Zero-point energy of ²⁴Mg⁶³Cu from local energies

The ²Σ⁺ state of ²⁴Mg⁶³Cu, not rotating and with electron spin ignored, is modelled in cm⁻¹ on the whole line by

H = −1.903 d²/dx² + V, V = 6510y² + 400y³ + 100y⁴, y = 1 − e⁻ˣ < 1.

Here x = 1.4(r − 2.523) for a bond length r in Å, and the reduced mass 17.366 u gives the kinetic coefficient K = 1.903. V was fitted to B3LYP/def2-TZVPP energies from 2.21 to 3.09 Å (rms error 3 cm⁻¹ about its unrounded minimum) and made to keep a single well outside that range; the rounded numbers define H.

Enclose the lowest eigenvalue E₀, and test the spectroscopic formulas for ²⁴Mg⁶³Cu against it. All claims are about this model, not about experiment.

Bounds, including any figure marked "at least", are rounded outwards (lower ones down, upper ones up). Slacks and percentages come from the printed numbers.

Expanding, V = 6510(x² − 0.9386x³ + 0.5065x⁴ + …). Perturbation theory then gives levels Y₀₀ + ωₑ(v + ½) − ωₑxₑ(v + ½)², with ωₑ = 2√(1.903·6510) = 222.6075470, ωₑxₑ = 1.6972313 and Dunham's constant Y₀₀ = −0.0052256.

A Morse curve D(y − η)² has levels (2v + 1)√(KD)(1 − η) − K(v + ½)². With D = 6114.9 and η = −0.00081, V minus that curve is about −0.004012 − 9.906y + 395.1y² + 400y³ + 100y⁴, which is at least −0.066 (lowest at y = 0.012). So

E₀ ≥ √(1.903·6114.9)·1.00081 − 1.903/4 − 0.066 ≥ 107.41.

For A = d/dx + W(y), H = K A†A + U with U = V − KW² + K(1 − y)dW/dy, so E₀ ≥ min U. A linear W repeats the Morse comparison. A term wy² in W would cancel the 400y³ at w ≈ 1.80, and keeps U bounded below for |w| < √(100/1.903) = 7.25. Take

W = −0.46928 + 58.48y + 1.796y²,
U ≈ 110.8684 − 0.001924y − 1.717y² + 0.2555y³ + 93.86y⁴.

U has minima 110.8605 at y = −0.096 and 110.8605 at y = 0.095, so E₀ ≥ 110.860. That removes 99.6% of the Morse bound's slack. It is still 0.014 under the best upper bound below, 110.8741773. In an uncertified grid solution the discarded K⟨A†A⟩ accounts for under 10⁻⁵ cm⁻¹, and the rest is the mean of U above the bound.

From above, take φ = exp(−58.05x − 58.5e⁻ˣ). Integrating by parts, 117⟨yⁿ⁺¹⟩ = (0.9 − n)⟨yⁿ⟩ + n⟨yⁿ⁻¹⟩, so ⟨y⟩ = 0.007692, ⟨y²⟩ = 0.0085404339, ⟨y³⟩ = 5.1198×10⁻⁵ and ⟨y⁴⟩ = 0.00021807. The kinetic energy is 1.903·58.05/2, and

E₀ ≤ ⟨H⟩ ≈ 55.234575 + 55.598225 + 0.020479 + 0.021807, at most 110.87509.

The local energy Hφ/φ ≈ 110.94 − 11.13y − 2.542y² + 400y³ + 100y⁴ has variance σ² = 0.59886. Also V ≥ 6120(y + 0.002)² − 0.4, which puts E₁ above 319.7. Temple's inequality, E₀ ≥ ⟨H⟩ − σ²/(E₁ − ⟨H⟩), then lowers ⟨H⟩ by 0.59886/(319.7 − 110.87509) ≈ 0.002868, to E₀ ≥ 110.87221.

Now multiply φ by a polynomial F(y). Any positive ψ gives Barta's bound E₀ ≥ min Hψ/ψ, which is the factorization with W = −ψ′/ψ; a linear program chooses F for it. Temple's bound uses the F of lowest energy (Ritz's). Each slack is the distance below 110.8741773, relative to the anharmonic shift |E₀ − ωₑ/2| = 0.430.

degree ≤ | Barta | slack | Temple | slack | Ritz (upper) | time
0 | −2578.55 | 625000% | 110.87221 | 0.46% | 110.87509 | 200 ms
2 | −280.93 | 91100% | 110.8723 | 0.44% | 110.87503 | 400 ms
4 | 110.789 | 20% | 110.8741724 | 0.0011% | 110.8741784 | 500 ms
6 | 110.8706 | 0.83% | 110.8741772 | 2.3×10⁻⁵% | 110.8741773 | 700 ms
8 | 110.87404 | 0.032% | 110.8741772 | 2.3×10⁻⁵% | 110.8741773 | 1.3 s

Barta's certificate for degree ≤ 6 is F = 1 + 0.019427y + 0.01915y² − 0.585y³ − 0.557y⁴ − 0.355y⁵ + 0.46y⁶. Its local energy dips to 110.87071 at y = −0.192, 110.87068 at y = −0.022 and 110.87069 at y = 0.130, while φ has an rms width of 0.092 in y. Sturm's theorem shows that neither F nor (H − 110.8706)(Fφ)/φ has a root with y ≤ 1.

Barta's bound passes Temple's for φ alone at degree 8. For ²⁴Mg⁶³Cu the best enclosure is 110.8741772 ≤ E₀ ≤ 110.8741773 cm⁻¹. Hence ωₑ/2 = 111.304 is too high by at least 0.42, ωₑ/2 − ωₑxₑ/4 = 110.87947 is too high by at least 0.0052 and ωₑ/2 − ωₑxₑ/4 + Y₀₀ = 110.8742401 is too high by at least 6.2×10⁻⁵.

Gaps and ratios use the printed bounds unless stated. Intermediate decimals and uncertified values are each rounded from full precision. The final lower bound is the table's at degree 6, and the worked certificates are lower rungs.